Quantum bond vibrations in a C₁₈H₁₆ skeleton with two seven-membered rings

In a Su–Schrieffer–Heeger model without Coulomb terms, 18 π electrons in all, each of spin ½, move on 18 carbon atoms, bonded along 1–2–3–4–5–6–7–8–9–10–11–12–13–14–15–16–5, 6–12, 15–17–18. The one-electron matrix h has −t on each of the 19 bonds, and each t is the coordinate of its own untruncated oscillator, with the potential (t − 1)²/κ and the quantum ω. In units of an unstrained bond's hopping, κ = 0.8 and ω = 0.1. Enclose the ground energy E, counted from the free oscillators' zero-point energy.

Bounds are rounded outwards (lower ones down, upper ones up), and both terms of a bond's energy are rounded so as to lower it. The tables' gaps come from the printed numbers.

At t = 1, det(x + h) = x(x¹⁷ − 19x¹⁵ + 147x¹³ − 600x¹¹ − 4x¹⁰ + 1398x⁹ + 36x⁸ − 1879x⁷ − 116x⁶ + 1401x⁵ + 162x⁴ − 520x³ − 96x² + 72x + 18). The occupied Hückel levels are −2.371, −1.920, −1.791, −1.477, −1.451, −1.089, −0.889, −0.577, 0, which before rounding give −23.128. A Lewis structure that doubles 1–2, 3–4, 5–16, 6–7, 8–9, 10–11, 12–13, 14–15, 17–18, at t = 1.8, gives E ≤ −9·2.8 = −25.2.

At any geometry the electrons' energy is at least −tr|X|, with X = h − μ, and tr|X| ≤ tr(A + XA⁻¹X)/2 for every matrix A > 0. That is quadratic in the t's, so H lies above a set of softened harmonic oscillators. For μ = 0 and a diagonal A, each atom adds −A/2. A bond gains −ct², with c the mean of 1/A on its two atoms, and its ground energy is −c/(1 − κc) + (ω/2)(√(1 − κc) − 1).
A = 2.3, as in McClelland's bound, gives E ≥ −18·1.15 − 19(0.6667 + 0.0097) = −33.5516. Better, take A = 1.7 on the two atoms with one bond, 2.2 on the twelve atoms with two bonds and 2.6 on the four atoms with three bonds:
two bonds of type 1–2: c = 195/374, 1 − κc = 109/187, energy −0.8945 − 0.0119
seven bonds of type 2–2: c = 5/11, 1 − κc = 7/11, energy −0.7143 − 0.0102
eight bonds of type 2–3: c = 60/143, 1 − κc = 95/143, energy −0.6316 − 0.0093
two bonds of type 3–3: c = 5/13, 1 − κc = 9/13, energy −0.5556 − 0.0084
So E ≥ −(2·1.7 + 12·2.2 + 4·2.6)/2 − 2·0.9064 − 7·0.7245 − 8·0.6409 − 2·0.564 = −33.2395.

From above, relaxing the bonds to t = 1 + κp, with p the bond order, moves the levels to −3.42, −2.83, −2.66, −2.21, −2.17, −1.66, −1.49, −1.06, −0.06, at an elastic cost of 6.071. From the unrounded levels, that determinant gives E ≤ −29.048, and mixing in states with one phonon and one electron–hole pair gives E ≤ −29.123 (50 ms). The unrounded levels' HOMO–LUMO gap goes from 0.300 to 0.605. The tables give upper minus lower bound relative to the upper bound's gain over Hückel, here 5.995. The choice A = |X|, with μ at the Fermi level, makes the inequality exact at one geometry. At the relaxed one its diagonal is 1.58, 2.10, 1.91, 1.96, 2.18, 2.13, 1.89, 1.93, 1.89, 1.95, 1.84, 2.19, 1.92, 1.92, 2.20, 1.84, 2.08, 1.61. The first two rows are worked above, and the last bound is a separate certificate with a full matrix A.
A | E ≥ | gap
a number | −33.5516 | 74%
by number of bonds | −33.2395 | 69%
|X| with every t ≈ 1.48 | no bound: the oscillators are unstable | undefined
|X| at the relaxed geometry | no bound: the oscillators are unstable | undefined
optimized (50 ms) | −29.494 | 6.2%

The optimized A leaves frequencies of 0.23 to 0.82 times ω. Against the determinant it loses 0.446, 13% of that in the potential's minimum and 87% in zero-point energy, while the phonon admixture gains 0.075. Uncertified:
bonds | Hückel p | relaxed t | mean t in the lower bound
1–2 | 0.85 | 1.73 | 1.72
2–3 | 0.50 | 1.32 | 1.33
3–4 | 0.74 | 1.65 | 1.64
4–5 | 0.51 | 1.36 | 1.36
5–6 | 0.45 | 1.47 | 1.37
5–16 | 0.60 | 1.39 | 1.47
6–7 | 0.57 | 1.37 | 1.45
6–12 | 0.52 | 1.39 | 1.38
7–8 | 0.66 | 1.62 | 1.52
8–9 | 0.63 | 1.40 | 1.49
9–10 | 0.62 | 1.60 | 1.49
10–11 | 0.67 | 1.43 | 1.52
11–12 | 0.55 | 1.54 | 1.45
12–13 | 0.51 | 1.30 | 1.39
13–14 | 0.73 | 1.67 | 1.59
14–15 | 0.52 | 1.32 | 1.40
15–16 | 0.60 | 1.59 | 1.50
15–17 | 0.45 | 1.30 | 1.30
17–18 | 0.88 | 1.74 | 1.73

one change | range of relaxed t | E ≥, relaxed A | E ≥, optimized A | E ≤ | gap
ω = 0.03 | as above | unstable | −29.209 | −29.072 | 2.3%
ω = 0.3 | as above | unstable | −30.186 | −29.244 | 15%
ω = 0.5 | as above | unstable | −30.790 | −29.344 | 23%
ω = 1 | as above | unstable | −32.127 | −29.540 | 40%
κ = 0.1 | 1.04 to 1.09 | −23.931 | −23.929 | −23.874 | 7.4%
κ = 0.2 | 1.09 to 1.18 | −24.734 | −24.726 | −24.620 | 7.1%
κ = 0.3 | 1.13 to 1.27 | −25.538 | −25.521 | −25.367 | 6.9%
κ = 1.2 | 1.38 to 2.13 | unstable | −32.718 | −32.235 | 5.3%
κ = 1.5 | 1.44 to 2.43 | unstable | −35.181 | −34.640 | 4.7%